Raising a lower bound with many small moment matrices: one C–O σ bond and one O–H σ bond of glycolic acid with its O1–H6 bond stretched to 1.75 Å

Glycolic acid (C₂H₄O₃, SMILES OCC(=O)O, with its heavy atoms numbered from the left), with its O1–H6 bond stretched from 0.97 to 1.75 Å. Bond lengths in Å: O1–C2 1.40. We keep 4 electrons in 4 localized RHF/6-31G orbitals, and freeze the other 36. Filled in the mean field: 1 = σ(O1–C2), 2 = σ(O1–H6). Empty: 3 = σ*(O1–H6), 4 = σ*(O1–C2).

Let a_p and b_p remove an up and a down electron from orbital p, and E_pq = a_p†a_q + b_p†b_q. Then H = Σ h_pq E_pq + ½ Σ (pq|rs) (E_pq E_rs − δ_qr E_ps) is defined by these rounded integrals, with h_pq = h_qp and (pq|rs) = (qp|rs) = (rs|pq). Any others are set to zero. That can drop small repulsion integrals, apart from their mean field, which we add to h. With that and the rounding, this H is only a model of the active space. Energies are in millihartree.
h11 = −2685, h22 = −2105, h33 = −1441, h44 = −1544, h12 = −214, h13 = 44, h14 = −309, h23 = −404, h24 = −52, h34 = −5
(11|11) = 780, (11|22) = 510, (11|33) = 372, (11|44) = 692, (22|22) = 596, (22|33) = 492, (22|44) = 467, (33|33) = 557, (33|44) = 346, (44|44) = 669
(12|12) = 36, (13|13) = 20, (14|14) = 185, (23|23) = 165, (24|24) = 19, (34|34) = 12
(11|12) = 41, (11|13) = −35, (11|14) = 79, (11|23) = 158, (11|24) = 23, (11|34) = −14, (22|12) = 33, (22|13) = 5, (22|14) = 126, (22|23) = 106, (22|24) = 15, (22|34) = −5, (33|12) = 3, (33|13) = 20, (33|14) = 79, (33|23) = −42, (33|24) = 2, (33|34) = −6, (44|12) = 31, (44|13) = −31, (44|14) = 36, (44|23) = 142, (44|24) = 18, (44|34) = −12
(12|13) = 17, (12|14) = 9, (12|23) = 19, (12|24) = 21, (12|34) = 15, (13|14) = −8, (13|23) = −25, (13|24) = 12, (13|34) = 13, (14|23) = 68, (14|24) = 7, (14|34) = −14, (23|24) = 11, (23|34) = −8, (24|34) = 12

E₀ is the lowest energy of this finite-basis H for N↑ = 2 up and N↓ = 2 down electrons. Write u_p = a_p†a_p and d_p = b_p†b_p for the occupations. ⟨H⟩ is linear in the moments, the expectation values of normal-ordered products, which make up the reduced density matrices (RDMs). As H is real, we can take the state to be real, so that a product and its adjoint have the same moment. We also average every state over exchanging up and down, so that ⟨d1⟩ = ⟨u1⟩ and so on. Minimizing ⟨H⟩ over all values of the moments that meet a chosen set of necessary conditions is a semidefinite program, and gives a lower bound (the variational 2-RDM method, or bootstrap).

The N-representability conditions that we impose are:
- Sum rules: ⟨(N↑ − 2)X⟩ = ⟨(N↓ − 2)X⟩ = 0, where X is 1, a_p†a_q or b_p†b_q.
- Box bounds: a product of occupations has a moment between 0 and 1, and any other moment is within ±0.5.
- ⟨A†A⟩ ≥ 0 for each single operator A that is a product of one or two creators or annihilators.
- The square O†O has ⟨O†O⟩ ≥ 0 for every real combination O of the operators in a chosen basis, so that their moment matrix ⟨A†B⟩ is positive semidefinite. It has a block for each way of changing N↑ and N↓, up to exchanging them: a†a (with b†b and 1), a†b, aa, ba, a†a†, a†b†, a and a†. Complete blocks give the P (pair), Q (hole pair) and G (particle–hole) conditions.

This H is small enough to diagonalize, so we do that first. To make a trial state, we take the main kets of the exact lowest state, and optimize and round their amplitudes. This trial state, which we don't normalize, gives an upper bound. In its kets, pq creates the singlet pair a_p†b_q† + a_q†b_p†, and pp creates a_p†b_p†.
ψ = 200|11 22⟩ − 48|11 33⟩ − 17|22 44⟩ − 15|11 23⟩ − 10|12 33⟩ + 5|33 44⟩ − 4|14 23⟩ + 3|12 34⟩ + 3|13 22⟩ − 3|22 33⟩ − 2|11 24⟩ − 2|11 34⟩ − 2|11 44⟩ − 2|14 33⟩ + |23 44⟩
Its energy is U ≈ −6302.050, and its correlation energy, counted from its first ket, is 66. The orbitals hold 1.98, 1.87, 0.13 and 0.02 electrons. By the gap we mean U minus the lower bound, and by a gain or loss a rise or fall of the lower bound. We also solve with complete blocks beforehand, and use that bound and E₀ to judge our progress and decide when to stop.

We start with these operators in the basis:
Complete blocks: a†b, ba, a†a†, a†b†
The bound is then −6368.7.

Small matrices are cheaper than large ones, so instead of enlarging that basis we now choose small sets of operators of one type, and require each set's own moment matrix to be positive semidefinite. Sets may overlap. A step can start a new set, extend one, or merge two, and its cost is the number of new entries below the diagonal. At each step we look for moves that would rule out the current minimizer, and shortlist them by cheap estimates that use ψ. We try each candidate by solving again, and keep the one that gains most for its cost. Those that we show or work through are picked afterwards: the best of each sort of move, and a random sample of the others. Choices are made before rounding, and ties or very near ties are broken arbitrarily. Gains, losses and computed bounds follow from the rounded gaps, so a very small gain or loss shows as zero. Moments, matrix entries, weights and other diagnostics are each rounded from unrounded values, so they can disagree in the last digits, or show as zero when small. Numbers are computed in floating point unless they are called proved. Proved bounds are rounded outwards, and the windows between them come from the printed numbers, as do percentages. By the minimizer we mean the optimal moments, taken near their analytic centre if they aren't unique.

Steps 1 and 2, showing only what we keep:
step | gap | choice | cost | gain
1 | 66.6 | start {a3†a2, b1†b4, b2†b3} | 3 | 13.1
2 | 53.5 | add a1†a4 to {a3†a2, b1†b4, b2†b3} | 3 | 20.6

The dual solution is a certificate: it writes ⟨H⟩ as the bound plus nonnegative terms, such as weighted squares. A term's slack is its value in ψ, so the slacks add up to the gap and show where the bound, or ψ, falls short. In a tight certificate, an operator's square can therefore have a large weight only if the operator nearly annihilates ψ. A certificate's split into squares isn't unique, so squares that we quote in different places can come from different splits.

Step 3. The gap is 32.9. We try 18 candidates, and show 6.
Slack in each block or other part of the certificate, leaving out any that rounds to zero: a†a 14.3, a†b 3.3, ba 4.1, a†a† 4.2, a†b† 7.0.
Terms with most slack, taking at most one from each block: the square of b1†b4 + 0.87 a1†a4 + 0.61 b2†b3 + 0.34 a3†a2 with weight 326 has 14; the square of a1†b1† + 0.16 a4†b4† − 0.05 a1†b4† − 0.05 a4†b1† + … with weight 656 has 4.1; the square of a1†a2† − 0.96 a2†a3† − 0.69 a2†a4† − 0.41 a1†a3† + … with weight 161 has 3.2.
candidate | a violated O | ⟨O†O⟩ | in ψ | cost | gain
add u1 to {a1†a4, a3†a2, b1†b4, b2†b3} | b2†b3 + 0.8 a1†a4 + 0.8 b1†b4 + 0.4 a3†a2 + 0.2 u1 | −0.017 | 0.055 | 4 | 2.2
add a1†a3 to {a1†a4, a3†a2, b1†b4, b2†b3} | b1†b4 + 0.9 a1†a4 + 0.6 b2†b3 + 0.4 a1†a3 + 0.35 a3†a2 | −0.0023 | 0.045 | 4 | 0.5
add u2 to {a1†a4, a3†a2, b1†b4, b2†b3} | b2†b3 + 0.9 a1†a4 + 0.9 b1†b4 + 0.4 a3†a2 + 0.2 u2 | −0.027 | 0.055 | 4 | 3.2
add u3 to {a1†a4, a3†a2, b1†b4, b2†b3} | b1†b4 + 0.9 a1†a4 + 0.6 b2†b3 − 0.5 u3 + 0.3 a3†a2 | −0.017 | 0.049 | 4 | 2.4
add a4†a1 to {a1†a4, a3†a2, b1†b4, b2†b3} | b1†b4 + 0.6 b2†b3 + 0.3 a3†a2 + 0.2 a4†a1 | −0.034 | 0.028 | 4 | 12.5
start {a3†a2, a4†a1, b1†b4} | b1†b4 + 0.2 a4†a1 + 0.1 a3†a2 | −0.011 | 0.018 | 3 | 5.5
We add a4†a1 to {a1†a4, a3†a2, b1†b4, b2†b3}.

Step 4. The gap is 20.37. We try 18 candidates, and show 5.
Slack by part: a†a 8.8, a†b 1.2, ba 2.2, a†a† 4.8, a†b† 3.4.
candidate | a violated O | ⟨O†O⟩ | in ψ | cost | gain
add the constant to {a1†a4, a3†a2, a4†a1, b1†b4, b2†b3} | b2†b3 + 0.9 a1†a4 + 0.35 a3†a2 + 0.1 | −0.011 | 0.025 | 5 | 1.28
add u3 to {a1†a4, a3†a2, a4†a1, b1†b4, b2†b3} | b1†b4 − 0.3 u3 + 0.14 a4†a1 | −0.0053 | 0.0076 | 5 | 2.87
add d3 to {a1†a4, a3†a2, a4†a1, b1†b4, b2†b3} | b1†b4 + 0.6 a1†a4 − 0.5 d3 + 0.1 a3†a2 + 0.1 a4†a1 | −0.018 | 0.016 | 5 | 4.66
add b4†b1 to {a1†a4, a3†a2, a4†a1, b1†b4, b2†b3} | a1†a4 + 0.7 b2†b3 + 0.3 a3†a2 + 0.2 b4†b1 | −0.034 | 0.029 | 5 | 6.96
start {a1†a4, a3†a2, b4†b1} | a1†a4 + 0.1 a3†a2 + 0.1 b4†b1 | −0.0057 | 0.0077 | 3 | 1.24
We add b4†b1 to {a1†a4, a3†a2, a4†a1, b1†b4, b2†b3}.

Step 5. The gap is 13.41. We try 18 candidates, and show 4.
The minimizer has ⟨u3a1†a4⟩ = 0.0201 (0.003 in ψ; coefficient 264 in ⟨H⟩, counting every term with this moment), ⟨a1†b1†b4a4⟩ = −0.101 (−0.084 in ψ; coefficient 370 in ⟨H⟩), ⟨u1⟩ = 0.98, ⟨u3⟩ = 0.075, ⟨u4⟩ = 0.0147, ⟨u1u4⟩ = 0.0002 and ⟨d3a1†a4⟩ = 0.020. For O = b1†b4 − 0.3 d3 + 0.1 a4†a1,
⟨O†O⟩ = [⟨u4⟩ − ⟨u1u4⟩] + 0.09⟨u3⟩ + 0.01[⟨u1⟩ − ⟨u1u4⟩] − 0.6⟨u3a1†a4⟩ + 0.2⟨a1†b1†b4a4⟩ − 0.06⟨d3a1†a4⟩ = 0.0145 + 0.0068 + 0.0098 − 0.0121 − 0.0202 − 0.0012 = −0.0024, against 0.0056 in ψ.
candidate | a violated O | ⟨O†O⟩ | in ψ | cost | gain
add a3†a1 to {a1†a4, a3†a2, a4†a1, b1†b4, b2†b3, b4†b1} | b1†b4 + 0.1 a4†a1 + 0.07 a3†a2 − 0.02 a3†a1 | −0.00038 | 0.0024 | 6 | 0.52
add d3 to {a1†a4, a3†a2, a4†a1, b1†b4, b2†b3, b4†b1} | b1†b4 − 0.3 d3 + 0.1 a3†a2 + 0.1 a4†a1 | −0.0069 | 0.0076 | 6 | 4.44
add d4 to {a1†a4, a3†a2, a4†a1, b1†b4, b2†b3, b4†b1} | a1†a4 + 0.7 b2†b3 − 0.4 d4 + 0.23 a3†a2 + 0.12 b4†b1 + 0.04 a4†a1 | −0.0026 | 0.010 | 6 | 0.63
start {a4†a1, b1†b4, d3} | b1†b4 − 0.3 d3 + 0.1 a4†a1 | −0.0024 | 0.0056 | 3 | 0.23
We add d3 to {a1†a4, a3†a2, a4†a1, b1†b4, b2†b3, b4†b1}.

Step 6. The gap is 8.97. We try 18 candidates, and show 4.
Slack by part: a†a 3.5, a†b 0.9, ba 2.2, a†a† 0.9, a†b† 1.5.
Terms with most slack: the square of b1†b4 + 0.77 a1†a4 + 0.34 b2†b3 + 0.18 a3†a2 + … with weight 585 has 3.1; the square of b4a4 + 0.54 b3a2 + 0.54 b2a3 − 0.5 b3a3 + … with weight 136 has 0.8; the square of a1†b1† − 0.34 a1†b2† − 0.34 a2†b1† − 0.18 a1†b4† + … with weight 227 has 0.7.
candidate | a violated O | ⟨O†O⟩ | in ψ | cost | gain
add the constant to {a1†a4, a3†a2, a4†a1, b1†b4, b2†b3, d3, b4†b1} | a1†a4 + 0.8 b2†b3 + 0.2 a3†a2 − 0.2 d3 + 0.13 b4†b1 + 0.1 | −0.0080 | 0.0063 | 7 | 1.39
add a1†a3 to {a1†a4, a3†a2, a4†a1, b1†b4, b2†b3, d3, b4†b1} | b1†b4 + 0.4 a1†a3 + 0.1 a1†a4 + 0.1 a4†a1 + 0.07 a3†a2 | −0.00044 | 0.0019 | 7 | 0.09
add d1 to {a1†a4, a3†a2, a4†a1, b1†b4, b2†b3, d3, b4†b1} | a1†a4 + 0.8 b2†b3 + 0.2 a3†a2 − 0.2 d3 + 0.13 b4†b1 + 0.1 d1 | −0.0082 | 0.0062 | 7 | 1.37
add b3†b2 to {a1†a4, a3†a2, a4†a1, b1†b4, b2†b3, d3, b4†b1} | a1†a4 + b1†b4 + 0.1 a3†a2 + 0.1 a4†a1 + 0.1 b3†b2 + 0.1 b4†b1 | −0.0083 | 0.0057 | 7 | 2.60
We add b3†b2 to {a1†a4, a3†a2, a4†a1, b1†b4, b2†b3, d3, b4†b1}.

Step 7. The gap is 6.37. We try 18 candidates, and show 6.
Slack by part: a†a 1.2, a†b 0.8, ba 2.6, a†a† 0.7, a†b† 1.1.
candidate | a violated O | ⟨O†O⟩ | in ψ | cost | gain
add u1 to {a1†a4, a3†a2, a4†a1, b1†b4, b2†b3, b3†b2, d3, b4†b1} | b1†b4 + 0.7 b2†b3 + 0.2 a3†a2 − 0.2 d3 + 0.13 a4†a1 + 0.1 u1 | −0.0067 | 0.0047 | 8 | 0.87
add u2 to {a1†a4, a3†a2, a4†a1, b1†b4, b2†b3, b3†b2, d3, b4†b1} | b1†b4 + 0.7 b2†b3 + 0.2 a3†a2 + 0.13 a4†a1 + 0.1 u2 | −0.0054 | 0.0057 | 8 | 0.92
add a2†a4 to {a1†a4, a3†a2, a4†a1, b1†b4, b2†b3, b3†b2, d3, b4†b1} | a2†a4 + 0.9 a1†a4 + 0.1 b3†b2 + 0.1 b4†b1 | −0.0033 | 0.0056 | 8 | 0.35
add d2 to {a1†a4, a3†a2, a4†a1, b1†b4, b2†b3, b3†b2, d3, b4†b1} | b1†b4 + 0.6 b2†b3 + 0.2 a3†a2 + 0.1 a4†a1 + 0.1 d2 | −0.0052 | 0.0054 | 8 | 0.91
add b4†b2 to {a1†a4, a3†a2, a4†a1, b1†b4, b2†b3, b3†b2, d3, b4†b1} | (no short one found with round coefficients and a sizeable violation) | – | – | 8 | 0.08
add d4 to {a1†a4, a3†a2, a4†a1, b1†b4, b2†b3, b3†b2, d3, b4†b1} | (no short one found with round coefficients and a sizeable violation) | – | – | 8 | 0.18
We add u2 to {a1†a4, a3†a2, a4†a1, b1†b4, b2†b3, b3†b2, d3, b4†b1}.

Step 8. The gap is 5.45. We try 18 candidates, and show 4.
candidate | a violated O | ⟨O†O⟩ | in ψ | cost | gain
add u1 to {a1†a4, u2, a3†a2, a4†a1, b1†b4, b2†b3, b3†b2, d3, b4†b1} | (no short one found with round coefficients and a sizeable violation) | – | – | 9 | 0.08
add a3†a1 to {a1†a4, u2, a3†a2, a4†a1, b1†b4, b2†b3, b3†b2, d3, b4†b1} | b1†b4 + 0.9 b2†b3 + 0.28 a3†a2 + 0.14 a4†a1 + 0.07 u2 − 0.07 a3†a1 | −0.0016 | 0.0046 | 9 | 0.51
start {a2†a4, b2†b4} | a2†a4 + b2†b4 | −0.0012 | 0.0022 | 1 | 0.01
start {a2†a4, b3†b1} | a2†a4 + 0.04 b3†b1 | −0.00033 | 0.0019 | 1 | 0.01
We add a3†a1 to {a1†a4, u2, a3†a2, a4†a1, b1†b4, b2†b3, b3†b2, d3, b4†b1}.

Step 9. The gap is 4.94. We try 18 candidates, and show 4.
Terms with most slack: the square of a1†b2† + a2†b1† − 0.48 a1†b1† + 0.47 a2†b2† + … with weight 54 has 0.7; the square of b3a2 + b2a3 − 0.9 b3a3 + 0.34 b4a4 + … with weight 131 has 0.6.
candidate | a violated O | ⟨O†O⟩ | in ψ | cost | gain
add a2†a1 to {a1†a4, u2, a3†a1, a3†a2, a4†a1, b1†b4, b2†b3, b3†b2, d3, b4†b1} | b1†b4 − 0.24 b2†b3 + 0.08 a4†a1 + 0.05 a2†a1 − 0.04 d3 − 0.02 u2 | −0.000092 | 0.0010 | 10 | 0.05
add a2†a4 to {a1†a4, u2, a3†a1, a3†a2, a4†a1, b1†b4, b2†b3, b3†b2, d3, b4†b1} | a1†a4 + a2†a4 + 0.1 b3†b2 + 0.1 b4†b1 | −0.0031 | 0.0051 | 10 | 0.30
add b1†b3 to {a1†a4, u2, a3†a1, a3†a2, a4†a1, b1†b4, b2†b3, b3†b2, d3, b4†b1} | b1†b3 − 0.8 b2†b3 − 0.23 a3†a2 − 0.1 u2 + 0.07 a3†a1 − 0.05 a4†a1 | −0.0042 | 0.0038 | 10 | 0.30
start {a2†a4, b2†b4} | a2†a4 + b2†b4 | −0.0015 | 0.0022 | 1 | 0.01
We add b1†b3 to {a1†a4, u2, a3†a1, a3†a2, a4†a1, b1†b4, b2†b3, b3†b2, d3, b4†b1}.

Step 10. The gap is 4.64. We try 18 candidates, and show 6.
candidate | a violated O | ⟨O†O⟩ | in ψ | cost | gain
add a2†a4 to {a1†a4, u2, a3†a1, a3†a2, a4†a1, b1†b3, b1†b4, b2†b3, b3†b2, d3, b4†b1} | a1†a4 + 0.6 a2†a4 + 0.3 b1†b3 + 0.1 b4†b1 + 0.06 b3†b2 | −0.00069 | 0.0012 | 11 | 0.11
add a4†a2 to {a1†a4, u2, a3†a1, a3†a2, a4†a1, b1†b3, b1†b4, b2†b3, b3†b2, d3, b4†b1} | b1†b3 + 0.2 b2†b3 + 0.04 a4†a2 + 0.01 a3†a1 | −0.00020 | 0.0016 | 11 | 0.05
add d1 to {a1†a4, u2, a3†a1, a3†a2, a4†a1, b1†b3, b1†b4, b2†b3, b3†b2, d3, b4†b1} | b1†b4 − 0.2 b2†b3 − 0.16 d1 + 0.14 u2 + 0.1 d3 + 0.08 a4†a1 | −0.00020 | 0.0018 | 11 | 0.29
add b2†b1 to {a1†a4, u2, a3†a1, a3†a2, a4†a1, b1†b3, b1†b4, b2†b3, b3†b2, d3, b4†b1} | (no short one found with round coefficients and a sizeable violation) | – | – | 11 | 0.03
add b4†b2 to {a1†a4, u2, a3†a1, a3†a2, a4†a1, b1†b3, b1†b4, b2†b3, b3†b2, d3, b4†b1} | (no short one found with round coefficients and a sizeable violation) | – | – | 11 | 0.02
add b4†b3 to {a1†a4, u2, a3†a1, a3†a2, a4†a1, b1†b3, b1†b4, b2†b3, b3†b2, d3, b4†b1} | (no short one found with round coefficients and a sizeable violation) | – | – | 11 | 0.04
We add d1 to {a1†a4, u2, a3†a1, a3†a2, a4†a1, b1†b3, b1†b4, b2†b3, b3†b2, d3, b4†b1}.

Step 11. The gap is 4.35. We try 18 candidates, and show 4.
candidate | a violated O | ⟨O†O⟩ | in ψ | cost | gain
add a4†a2 to {a1†a4, u2, a3†a1, a3†a2, a4†a1, d1, b1†b3, b1†b4, b2†b3, b3†b2, d3, b4†b1} | b1†b3 + 0.7 a1†a4 + 0.18 b2†b3 + 0.07 b4†b1 + 0.04 a4†a2 + 0.04 b3†b2 | −0.00023 | 0.0021 | 12 | 0.05
add u4 to {a1†a4, u2, a3†a1, a3†a2, a4†a1, d1, b1†b3, b1†b4, b2†b3, b3†b2, d3, b4†b1} | u4 − 0.9 u2 + 0.9 d1 − 0.8 d3 + 0.1 a3†a2 | −0.0076 | 0.013 | 12 | 0.24
add b3†b4 to {a1†a4, u2, a3†a1, a3†a2, a4†a1, d1, b1†b3, b1†b4, b2†b3, b3†b2, d3, b4†b1} | (no short one found with round coefficients and a sizeable violation) | – | – | 12 | 0.03
add b4†b2 to {a1†a4, u2, a3†a1, a3†a2, a4†a1, d1, b1†b3, b1†b4, b2†b3, b3†b2, d3, b4†b1} | (no short one found with round coefficients and a sizeable violation) | – | – | 12 | 0.02
We add u4 to {a1†a4, u2, a3†a1, a3†a2, a4†a1, d1, b1†b3, b1†b4, b2†b3, b3†b2, d3, b4†b1}.

Step 12. The gap is 4.11. We try 18 candidates, and show 8.
candidate | a violated O | ⟨O†O⟩ | in ψ | cost | gain
add a2†a4 to {a1†a4, u2, a3†a1, a3†a2, a4†a1, u4, d1, b1†b3, b1†b4, b2†b3, b3†b2, d3, b4†b1} | b1†b4 − 0.22 b2†b3 + 0.2 a2†a4 + 0.08 a4†a1 − 0.02 d1 + 0.01 b3†b2 | −0.00011 | 0.00075 | 13 | 0.09
add b1†b2 to {a1†a4, u2, a3†a1, a3†a2, a4†a1, u4, d1, b1†b3, b1†b4, b2†b3, b3†b2, d3, b4†b1} | (no short one found with round coefficients and a sizeable violation) | – | – | 13 | 0.03
add b2†b1 to {a1†a4, u2, a3†a1, a3†a2, a4†a1, u4, d1, b1†b3, b1†b4, b2†b3, b3†b2, d3, b4†b1} | (no short one found with round coefficients and a sizeable violation) | – | – | 13 | 0.07
add b2†b4 to {a1†a4, u2, a3†a1, a3†a2, a4†a1, u4, d1, b1†b3, b1†b4, b2†b3, b3†b2, d3, b4†b1} | b1†b4 + 0.2 b2†b4 + 0.09 a4†a1 + 0.06 a3†a2 − 0.05 d3 + 0.008 b3†b2 | −0.000049 | 0.00069 | 13 | 0.04
add b3†b1 to {a1†a4, u2, a3†a1, a3†a2, a4†a1, u4, d1, b1†b3, b1†b4, b2†b3, b3†b2, d3, b4†b1} | (no short one found with round coefficients and a sizeable violation) | – | – | 13 | 0.07
add b3†b4 to {a1†a4, u2, a3†a1, a3†a2, a4†a1, u4, d1, b1†b3, b1†b4, b2†b3, b3†b2, d3, b4†b1} | (no short one found with round coefficients and a sizeable violation) | – | – | 13 | 0.12
add b4†b2 to {a1†a4, u2, a3†a1, a3†a2, a4†a1, u4, d1, b1†b3, b1†b4, b2†b3, b3†b2, d3, b4†b1} | (no short one found with round coefficients and a sizeable violation) | – | – | 13 | 0.02
start {a2†a1, a3†a4, b2†b1} | a3†a4 + 0.3 a2†a1 + 0.2 b2†b1 | −0.0011 | 0.0087 | 3 | 0.01
We add b3†b4 to {a1†a4, u2, a3†a1, a3†a2, a4†a1, u4, d1, b1†b3, b1†b4, b2†b3, b3†b2, d3, b4†b1}.

Step 13. The gap is 3.99. We try 18 candidates, and show 3.
candidate | a violated O | ⟨O†O⟩ | in ψ | cost | gain
add a1†a3 to {a1†a4, u2, a3†a1, a3†a2, a4†a1, u4, d1, b1†b3, b1†b4, b2†b3, b3†b2, d3, b3†b4, b4†b1} | (no short one found with round coefficients and a sizeable violation) | – | – | 14 | 0.03
add a2†a3 to {a1†a4, u2, a3†a1, a3†a2, a4†a1, u4, d1, b1†b3, b1†b4, b2†b3, b3†b2, d3, b3†b4, b4†b1} | (no short one found with round coefficients and a sizeable violation) | – | – | 14 | 0.20
add b1†b2 to {a1†a4, u2, a3†a1, a3†a2, a4†a1, u4, d1, b1†b3, b1†b4, b2†b3, b3†b2, d3, b3†b4, b4†b1} | (no short one found with round coefficients and a sizeable violation) | – | – | 14 | 0.05
We add a2†a3 to {a1†a4, u2, a3†a1, a3†a2, a4†a1, u4, d1, b1†b3, b1†b4, b2†b3, b3†b2, d3, b3†b4, b4†b1}.

Step 14. The gap is 3.79. We try 18 candidates, and show 5.
The minimizer has ⟨u3u4⟩ = 0.006 (0.001 in ψ) and ⟨a1†b3†b4a2⟩ = −0.012 (−0.004 in ψ; coefficient 60 in ⟨H⟩). For A = a3†a4, B = a2†a1 and C = b2†b1,
⟨A†A⟩ = ⟨u4⟩ − ⟨u3u4⟩ = 0.00557
⟨A†B⟩ = ⟨a1†a3†a4a2⟩ = −0.0154, ⟨B†B⟩ = ⟨u1⟩ − ⟨u1u2⟩ = 0.0599
⟨A†C⟩ = ⟨a1†b3†b4a2⟩ = −0.0120, ⟨B†C⟩ = ⟨a1†b2†b1a2⟩ = 0.0033, ⟨C†C⟩ = ⟨u1⟩ − ⟨u1u2⟩ = 0.060
So O = A + 0.25B + 0.2C has ⟨O†O⟩ = −0.00046, against 0.0080 in ψ.
candidate | a violated O | ⟨O†O⟩ | in ψ | cost | gain
add u1 to {a1†a4, u2, a2†a3, a3†a1, a3†a2, a4†a1, u4, d1, b1†b3, b1†b4, b2†b3, b3†b2, d3, b3†b4, b4†b1} | (no short one found with round coefficients and a sizeable violation) | – | – | 15 | 0.02
add a2†a4 to {a1†a4, u2, a2†a3, a3†a1, a3†a2, a4†a1, u4, d1, b1†b3, b1†b4, b2†b3, b3†b2, d3, b3†b4, b4†b1} | (no short one found with round coefficients and a sizeable violation) | – | – | 15 | 0.08
add u3 to {a1†a4, u2, a2†a3, a3†a1, a3†a2, a4†a1, u4, d1, b1†b3, b1†b4, b2†b3, b3†b2, d3, b3†b4, b4†b1} | (no short one found with round coefficients and a sizeable violation) | – | – | 15 | 0.05
add b3†b1 to {a1†a4, u2, a2†a3, a3†a1, a3†a2, a4†a1, u4, d1, b1†b3, b1†b4, b2†b3, b3†b2, d3, b3†b4, b4†b1} | (no short one found with round coefficients and a sizeable violation) | – | – | 15 | 0.08
start {a2†a1, a3†a4, b2†b1} | a3†a4 + 0.25 a2†a1 + 0.2 b2†b1 | −0.00046 | 0.0080 | 3 | 0.00
We add a2†a4 to {a1†a4, u2, a2†a3, a3†a1, a3†a2, a4†a1, u4, d1, b1†b3, b1†b4, b2†b3, b3†b2, d3, b3†b4, b4†b1}.

Step 15. The gap is 3.71. We try 18 candidates, and show 6.
The minimizer has ⟨u3u4⟩ = 0.006 (0.001 in ψ) and ⟨a1†b3†b4a2⟩ = −0.012 (−0.004 in ψ; coefficient 60 in ⟨H⟩). For A = a3†a4, B = a2†a1 and C = b2†b1,
⟨A†A⟩ = ⟨u4⟩ − ⟨u3u4⟩ = 0.0050
⟨A†B⟩ = ⟨a1†a3†a4a2⟩ = −0.0155, ⟨B†B⟩ = ⟨u1⟩ − ⟨u1u2⟩ = 0.059
⟨A†C⟩ = ⟨a1†b3†b4a2⟩ = −0.0123, ⟨B†C⟩ = ⟨a1†b2†b1a2⟩ = 0.003, ⟨C†C⟩ = ⟨u1⟩ − ⟨u1u2⟩ = 0.059
So O = A + 0.2B + 0.2C has ⟨O†O⟩ = −0.0012, against 0.0076 in ψ.
candidate | a violated O | ⟨O†O⟩ | in ψ | cost | gain
add u1 to {a1†a4, u2, a2†a3, a2†a4, a3†a1, a3†a2, a4†a1, u4, d1, b1†b3, b1†b4, b2†b3, b3†b2, d3, b3†b4, b4†b1} | (no short one found with round coefficients and a sizeable violation) | – | – | 16 | 0.03
add a1†a2 to {a1†a4, u2, a2†a3, a2†a4, a3†a1, a3†a2, a4†a1, u4, d1, b1†b3, b1†b4, b2†b3, b3†b2, d3, b3†b4, b4†b1} | (no short one found with round coefficients and a sizeable violation) | – | – | 16 | 0.04
add a3†a4 to {a1†a4, u2, a2†a3, a2†a4, a3†a1, a3†a2, a4†a1, u4, d1, b1†b3, b1†b4, b2†b3, b3†b2, d3, b3†b4, b4†b1} | (no short one found with round coefficients and a sizeable violation) | – | – | 16 | 0.09
add a4†a3 to {a1†a4, u2, a2†a3, a2†a4, a3†a1, a3†a2, a4†a1, u4, d1, b1†b3, b1†b4, b2†b3, b3†b2, d3, b3†b4, b4†b1} | (no short one found with round coefficients and a sizeable violation) | – | – | 16 | 0.01
start {a2†a1, a3†a4, b2†b1} | a3†a4 + 0.2 a2†a1 + 0.2 b2†b1 | −0.0012 | 0.0076 | 3 | 0.03
start {a2†a1, b2†b1, b3†b4} | b3†b4 + 0.2 a2†a1 + 0.2 b2†b1 | −0.0011 | 0.0076 | 3 | 0.03
We start {a2†a1, a3†a4, b2†b1}.

Step 16. The gap is 3.68. We try 18 candidates, and show 5.
candidate | a violated O | ⟨O†O⟩ | in ψ | cost | gain
merge {a1†a4, u2, a2†a3, a2†a4, a3†a1, a3†a2, a4†a1, u4, d1, b1†b3, b1†b4, b2†b3, b3†b2, d3, b3†b4, b4†b1} and {a2†a1, a3†a4, b2†b1} | a3†a4 + b3†b4 + 0.4 a2†a1 + 0.4 b2†b1 | −0.0080 | 0.016 | 48 | 0.47
add b4†b2 to {a1†a4, u2, a2†a3, a2†a4, a3†a1, a3†a2, a4†a1, u4, d1, b1†b3, b1†b4, b2†b3, b3†b2, d3, b3†b4, b4†b1} | (no short one found with round coefficients and a sizeable violation) | – | – | 16 | 0.03
add a1†a2 to {a2†a1, a3†a4, b2†b1} | a3†a4 − 0.3 a1†a2 + 0.2 a2†a1 + 0.2 b2†b1 | −0.00050 | 0.0079 | 3 | 0.03
add a3†a1 to {a2†a1, a3†a4, b2†b1} | a3†a4 + 0.3 a2†a1 + 0.18 b2†b1 − 0.02 a3†a1 | −0.00040 | 0.0081 | 3 | 0.02
add b3†b4 to {a2†a1, a3†a4, b2†b1} | a3†a4 + b3†b4 + 0.4 a2†a1 + 0.4 b2†b1 | −0.0080 | 0.016 | 3 | 0.20
We add b3†b4 to {a2†a1, a3†a4, b2†b1}.

Steps 17 to 24, showing only what we keep:
step | gap | choice | cost | gain
17 | 3.48 | add u3 to {a2†a1, a3†a4, b2†b1, b3†b4} | 4 | 0.06
18 | 3.42 | add b3†b1 to {a2†a1, u3, a3†a4, b2†b1, b3†b4} | 5 | 0.05
19 | 3.37 | add a3†a1 to {a2†a1, u3, a3†a4, b2†b1, b3†b1, b3†b4} | 6 | 0.04
20 | 3.33 | add b4†b3 to {a2†a1, a3†a1, u3, a3†a4, b2†b1, b3†b1, b3†b4} | 7 | 0.04
21 | 3.29 | merge {a1†a4, u2, a2†a3, a2†a4, a3†a1, a3†a2, a4†a1, u4, d1, b1†b3, b1†b4, b2†b3, b3†b2, d3, b3†b4, b4†b1} and {a2†a1, a3†a1, u3, a3†a4, b2†b1, b3†b1, b3†b4, b4†b3} | 84 | 0.46
22 | 2.828 | add d4 to {a1†a4, a2†a1, u2, a2†a3, a2†a4, a3†a1, a3†a2, u3, a3†a4, a4†a1, u4, d1, b1†b3, b1†b4, b2†b1, b2†b3, b3†b1, b3†b2, d3, b3†b4, b4†b1, b4†b3} | 22 | 0.282
23 | 2.546 | add a4†a3 to {a1†a4, a2†a1, u2, a2†a3, a2†a4, a3†a1, a3†a2, u3, a3†a4, a4†a1, u4, d1, b1†b3, b1†b4, b2†b1, b2†b3, b3†b1, b3†b2, d3, b3†b4, b4†b1, b4†b3, d4} | 23 | 0.208
24 | 2.338 | add a1†a2 to {a1†a4, a2†a1, u2, a2†a3, a2†a4, a3†a1, a3†a2, u3, a3†a4, a4†a1, a4†a3, u4, d1, b1†b3, b1†b4, b2†b1, b2†b3, b3†b1, b3†b2, d3, b3†b4, b4†b1, b4†b3, d4} | 24 | 0.262

We stop here, because the gap meets our target of 2.240. We did try 8 more candidates, which would have gained up to 0.091, but we leave them out. We end with 1 set and 300 entries, for which the bound is −6304.126 and the gap is 2.076:
set | loss if removed
a1†a2, a1†a4, a2†a1, u2, a2†a3, a2†a4, a3†a1, a3†a2, u3, a3†a4, a4†a1, a4†a3, u4, d1, b1†b3, b1†b4, b2†b1, b2†b3, b3†b1, b3†b2, d3, b3†b4, b4†b1, b4†b3, d4 | 64.5

Completing every block, which gives all of P, Q and G, would leave a gap of 1.769. Adding the T1 and T2 conditions as well, ⟨O†O + OO†⟩ ≥ 0 for every cubic O, would leave 0.218.

The sum-of-squares certificate for the conditions that we chose, rounded to rational numbers and verified in exact arithmetic, proves E₀ ≥ −6304.126. These are some of its main squares:
weight | operator | slack
840 | a1†a4 + 0.47 b1†b4 + 0.22 a2†a3 + 0.17 d1 + … | 0.35
535 | a1†b4 + 0.57 a4†b4 + 0.46 a1†b1 + 0.11 a1†b3 + … | 0.26
285 | d1 − 0.95 u2 − 0.89 u3 + 0.88 d4 + … | 0.35
177 | b2†b3 − 0.36 b1†b3 + 0.32 a2†a3 + 0.24 a3†a2 + … | 0.23
159 | a2†b3 − 0.64 a2†b2 − 0.51 a1†b1 − 0.24 a1†b3 + … | 0.06
144 | b3a3 + 0.23 b4a4 + 0.23 b2a2 − 0.16 b3a2 + … | 0.02
Since a1†a4 takes an electron from the nearly empty σ*(O1–C2), it nearly annihilates ψ, and its square averages to only 0.0089 there.
Since a1†b4 takes an electron from the nearly empty σ*(O1–C2), it nearly annihilates ψ, and its square averages to only 0.0075 there.
To see why u2 and d1 go together, note that u2|11 22⟩ = d1|11 22⟩. So this ket of ψ is annihilated by u2 − d1. Its square averages to 0.066 in ψ, against 0.94 for u2 alone.

With the trial state, we have proved −6304.126 ≤ E₀ ≤ −6302.049, a window of 2.077, or 3.1% of ψ's correlation energy. Our earlier diagonalization gave E₀ ≈ −6302.267, so the lower bound is off by 1.859 and the upper by 0.218.